The Lipkin–Meshkov–Glick model with 10 fermions: bounds from sums of squares

Ten fermions occupy two 10-fold levels a distance 2.5 apart, in the multiplet of largest quasi-spin. They have the pair-scattering term −(S₊² + S₋²)/2 and a one-body mixing −2.5 S_x. On the 11 states of S = 5, with [S_x, S_y] = iS_z,
H = −S_x² + S_y² − 2.5 S_x + 2.5 S_z.
Bound the lowest eigenvalue E.

Bounds are rounded outwards (lower ones down, upper ones up). Gaps and percentages come from the printed numbers, unless stated otherwise.

A coherent state along the unit vector n has ⟨S_x²⟩ = 22.5 n_x² + 2.5, so ⟨H⟩ = −22.5 n_x² + 22.5 n_y² − 12.5 n_x + 12.5 n_z. At n = (√0.9516, 0, −0.22), E ≤ −36.354. At the unrounded minimum the curvatures of ⟨H⟩/S are 11.14 and 20.56, so harmonic fluctuations would lower its −36.3552 by (√20.56 − √11.14)²/4, to −36.7132 (uncertified). With m the projection on the unrounded best n, the states m = 4 and 3 lie 15.9 and 28.8 above m = 5, and |⟨5|H|3⟩| ≈ 3.51. Mixing m ≥ 3 gives E ≤ −36.7771, m ≥ 1 gives E ≤ −36.7949 and m ≥ −3 gives E ≤ −36.7961.

Berezin–Lieb. H is an integral over coherent-state projectors, which resolve the identity, of a function found by S_x → 6 n_x and S_x² → 6·6.5 n_x² − 3. So E is at least that function's minimum on the sphere. The function is −39 n_x² + 39 n_y² − 15 n_x + 15 n_z. Adding 46.605 (n² − 1) and completing squares, E ≥ −46.605 − 7.5²/7.605 − 7.5²/46.605 ≥ −55.209.

Real squares. Adding 1.23 times the Casimir S_x² + S_y² + S_z² = 30 gives H + 36.9 = 0.23 S_x² + 2.23 S_y² + 1.23 S_z² − 2.5 S_x + 2.5 S_z. Completing each square, E ≥ −36.9 − 1.25²/0.23 − 1.25²/1.23 ≥ −44.964. Equality would need the sharp values S_x ≈ 5.43, S_y = 0 and S_z ≈ −1.02, against ΔS_y ΔS_z ≥ |⟨S_x⟩|/2 ≈ 2.715.

Complex squares are positive too, and bring in the commutators:
A = 0.101 S_x − 0.033 iS_y − 0.4915, A†A = 0.010201 S_x² + 0.001089 S_y² − 0.099283 S_x + 0.003333 S_z + 0.24157225,
B = 1.101 S_z − 1.517 iS_y + 1.2335, B†B = 2.301289 S_y² + 1.212201 S_z² − 1.670217 S_x + 2.716167 S_z + 1.52152225.
With 1.101 times the Casimir,
H + 33.03 = 0.101 S_x² + 2.101 S_y² + 1.101 S_z² − 2.5 S_x + 2.5 S_z = A†A/0.101 + B†B/1.101 + r S_y² − 0.4915²/0.101 − 1.2335²/1.101,
where r = 2.101 − 0.033²/0.101 − 1.517²/1.101 ≈ 3.7×10⁻⁵ > 0. So E ≥ −33.03 − 0.4915²/0.101 − 1.2335²/1.101 ≥ −36.8038.

Diagonalization gives E ≤ −36.796136, which is about 0.441 below the best coherent state's −36.3552. Gaps are shares of that 0.441. The ground state's unrounded moments give ⟨A†A/0.101⟩ ≈ 0.0073, ⟨B†B/1.101⟩ ≈ 0.00025 and ⟨r S_y²⟩ ≈ 6.6×10⁻⁵. The harmonic estimate is too high by 19%. The best sums of squares of polynomials of degree d in the spin give these bounds, beside the (uncertified) moments of their dual solutions. Each row has its own certificate, which isn't printed, so d = 1 can beat the rounded squares above.
d | operators | E ≥ | gap | ⟨S_x²⟩ | ⟨S_y²⟩ | ⟨S_z²⟩ | ⟨S_x⟩ | ⟨S_z⟩ | time
1 | 4 | −36.803626 | 1.7% | 23.65 | 1.76 | 4.59 | 4.84 | −1.12 | 20 ms
2 | 9 | −36.796175 | 0.0088% | 23.67 | 1.77 | 4.57 | 4.84 | −1.12 | 60 ms
exact | – | −36.796137 | – | 23.67 | 1.77 | 4.57 | 4.84 | −1.12 | –

For other spins, with the linear terms multiplied by S/5, the energy, that scale and each method's gap are below. The row S = 5 uses the figures above, and the others unrounded ones.
S | E ≤ | scale | Berezin–Lieb | real squares | d = 1 | d = 2
5/2 | −8.750 | 0.255 | 3887% | 1575% | 151% | 1.4%
5 | −36.796 | 0.441 | 4175% | 1852% | 1.7% | 0.0088%
10 | −151.031 | 0.835 | 4236% | 1970% | 1.3% | ≤0.01%
20 | −611.994 | 1.63 | 4250% | 2025% | 0.73% | ≤0.01%